Beyond T2 with three-electron density matrices: SiF₂ with Si–F at 2.4 Å, (10e, 8o)

The model geometry is C2v, with these bond lengths in Å: each Si–F 1.63. Angle: F1–Si–F2 100°. From there Si–F1 and Si–F2 are set to 2.4 Å, the pieces moving rigidly. H is the Coulomb Hamiltonian of 10 electrons in the 8 natural orbitals of a ¹A₁ CASSCF/cc-pVDZ solution, with 11 inner orbitals (6 a₁, 1 b₁, 4 b₂) kept full. This finite model is defined by its integrals in double precision, and its lower bounds say nothing about the continuum.

Orbitals (C2v labels; main atomic weights):
1 (a₁): Si 3s
2 (b₁): π(Si–F); F 2p 93%
3 (a₂): nonbonding π; F 2p 100%
4 (b₂): σ(Si–F); F 2p 80%, Si 3p 19%
5 (a₁): σ(Si–F); F 2p 74%, Si 3p 25%
6 (a₁): σ*(Si–F); Si 3p 67%, F 2p 22%
7 (b₂): σ*(Si–F); Si 3p 70%, F 2p 19%, non-valence 10%
8 (b₁): Si 3pπ

The determinant Φ with occupations |22222000⟩ lies at −487.6192 hartree. E is H's lowest singlet eigenvalue, in millihartree (mEh) from there, and −E will be called the correlation energy. How much of the gap that the two-electron conditions leave do the four three-electron conditions close, and which of them matter?

Energy bounds are rounded outwards (lower ones down, upper ones up). The gaps and percentages that follow come from the printed numbers, except the last sentence's shares, which are rounded to add up to 100%.

⟨H⟩ is linear in the one- and two-electron density matrices (the moments), so its minimum under conditions that every state obeys is a lower bound, here certified in interval arithmetic. The minimizing moments are called the optimum. With annihilators a, occupations n = a†a and their total N, ⟨B†B⟩ ≥ 0 for any linear combination B of monomials aa (D), a†a† (Q) or a†a (G). For aaa (T1) or a†aa (T2), the three-electron terms cancel in ⟨B†B + BB†⟩ ≥ 0. The moments are spin-invariant, and obey the sum rules ⟨X(N − 10)⟩ = ⟨XS_z⟩ = 0 for X = 1 or a†a.

Full CI (318 ¹A₁ functions) gives a state Ψ with the leading weights |22222000⟩ 0.870, |22211110⟩ 0.033, |22220200⟩ 0.013, |22112101⟩ 0.010, |21221101⟩ 0.0099, |22121011⟩ 0.0088. Ψ proves E ≤ −130.4781 and is numerically exact, so a lower bound's gap to that is its own slack. With two-electron moments alone:
conditions | E ≥ | gap | gap over −E | seconds
DQG | −137.89 | 7.4119 | 5.7% | 0.3
DQG+T1 | −135.46 | 4.9819 | 3.8% | 0.5
DQG+T1+T2 | −130.735 | 0.2569 | 0.20% | 3.9

T1 and T2 each ask only that a sum of two squares be positive. With three-electron moments as further unknowns, each square can be held positive alone: ⟨B†B⟩ ≥ 0 for B of type aaa (D3) and a†a†a† (Q3), which add up to T1, and a†aa (E3) and a†a†a (F3), which add up to T2. The sum rules, now also with X = a†a†aa, tie the 120 electron triples to the 45 pairs. The unknowns grow from 319 to 4,361, and the new conditions are matrices of these sizes, by spatial symmetry.
operators | a₁ | a₂ | b₁ | b₂
D3, Q3, spin 1/2 | 43 | 41 | 42 | 42
D3, Q3, spin 3/2 | 11 | 17 | 14 | 14
E3, F3, spin 1/2 | 132 | 124 | 128 | 128
E3, F3, spin 3/2 | 54 | 58 | 56 | 56

Each line below adds some of them to DQG+T1+T2. An eigenvalue is the least value of a condition's mean square over B with coefficients of norm 1, and the last column has those below −10⁻⁵ of the conditions left out, at the optimum found. That optimum is uncertified. Its three-electron moments do not enter ⟨H⟩ and need not be unique, so one violated inequality can sometimes be mended at no cost, even where the whole condition cannot.
added | E ≥ | gap over −E | share of the DQG+T1+T2 gap closed | seconds | eigenvalues
D3 and Q3 | −130.733 | 0.20% | 0.8% | 80 | E3 −0.0039, F3 −0.0042
E3 | −130.723 | 0.19% | 4.7% | 85 | D3 −0.00006, Q3 −0.0018, F3 −0.0028
F3 | −130.5625 | 0.065% | 67% | 75 | D3 −0.00028, Q3 −0.00005, E3 −0.00081
E3 and F3 | −130.5237 | 0.035% | 82% | 85 | Q3 −0.00002
all four | −130.5190 | 0.031% | 84% | 92 | –

With D3 and Q3, the optimum violates F3, for example on orbitals 1 [Si 3s], 7 [σ*(Si–F)] and 8 [Si 3pπ]. Take B₁ = a†₁↓a†₇↑a₈↓ and B₂ = a†₁↓a†₈↑a₇↓.
rounded mean of | Ψ | optimum
B₁†B₁ = (1−n₁↓)(1−n₇↑)n₈↓ = n₈↓ − n₁↓n₈↓ − n₇↑n₈↓ + n₁↓n₇↑n₈↓ | 0.0048 | 0.0046
B₂†B₂ = (1−n₁↓)n₇↓(1−n₈↑) | 0.0015 | 0.0013
B₁†B₂ = −(1−n₁↓)a†₈↑a†₈↓a₇↓a₇↑ | −0.0023 | −0.0030
In the last column the cross term's size exceeds the Cauchy–Schwarz limit √(0.0046×0.0013) = 0.0024. For B = B₁ + 2B₂, ⟨B†B⟩ = 0.0046 + 4×0.0013 − 4×0.0030 = −0.0022, against 0.0016 in Ψ. T2 lets this pass, because the optimum's ⟨BB†⟩ is about 0.12, which makes up for it. Imposing this 2×2 block alone gains next to nothing.

With E3, the optimum violates F3, for example on orbitals 1 [Si 3s], 2 [π(Si–F)] and 3 [nonbonding π]. Take B₁ = a†₁↑a†₃↑a₂↓ and B₂ = a†₂↑a†₃↑a₁↓.
rounded mean of | Ψ | optimum
B₁†B₁ = (1−n₁↑)n₂↓(1−n₃↑) = n₂↓ − n₁↑n₂↓ − n₂↓n₃↑ + n₁↑n₂↓n₃↑ | 0.00019 | 0.00002
B₂†B₂ = n₁↓(1−n₂↑)(1−n₃↑) | 0.00001 | −0.00007
B₁†B₂ = −(1−n₃↑)a†₂↑a†₂↓a₁↓a₁↑ | −0.00001 | −0.00029
The last column's −0.00007 for B₂ is already impossible, and the cross term makes it worse. For B = B₁ + B₂, ⟨B†B⟩ = 0.00002 − 0.00007 − 2×0.00029 = −0.00063, against 0.00018 in Ψ. T2 lets this pass, because the optimum's ⟨BB†⟩ is about 0.017, which makes up for it. Imposing this 2×2 block alone gains next to nothing.

The optima can be compared with Ψ. In this selection, n with no arrow counts both spins, and S is an orbital's spin.
rounded mean of | Ψ | all four | DQG+T1+T2 | DQG
n₁ | 1.984 | 1.984 | 1.983 | 1.971
n₂ | 1.972 | 1.972 | 1.971 | 1.965
n₃ | 1.970 | 1.970 | 1.970 | 1.966
n₄ | 1.900 | 1.900 | 1.900 | 1.897
n₅ | 1.896 | 1.896 | 1.895 | 1.891
n₆ | 0.115 | 0.115 | 0.116 | 0.131
n₇ | 0.096 | 0.096 | 0.096 | 0.096
n₈ | 0.067 | 0.067 | 0.068 | 0.083
a†₆↑a†₆↓a₅↓a₅↑ | −0.112 | −0.112 | −0.113 | −0.140
a†₇↑a†₇↓a₄↓a₄↑ | −0.093 | −0.093 | −0.094 | −0.110
a†₆↑a†₆↓a₄↓a₄↑ | −0.089 | −0.089 | −0.089 | −0.067
S₆·S₇ | −0.028 | −0.028 | −0.028 | −0.025
S₄·S₅ | −0.028 | −0.028 | −0.028 | −0.029

So −130.5190 ≤ E ≤ −130.4781. The three-electron conditions divide the gap by about 0.2569/0.0409 = 6.3, for 24 times the run time. What is left is the sum of the certificate's squares in Ψ. In the one found, before rounding, F3 holds 52%, E3 holds 42% and Q3 holds 6%.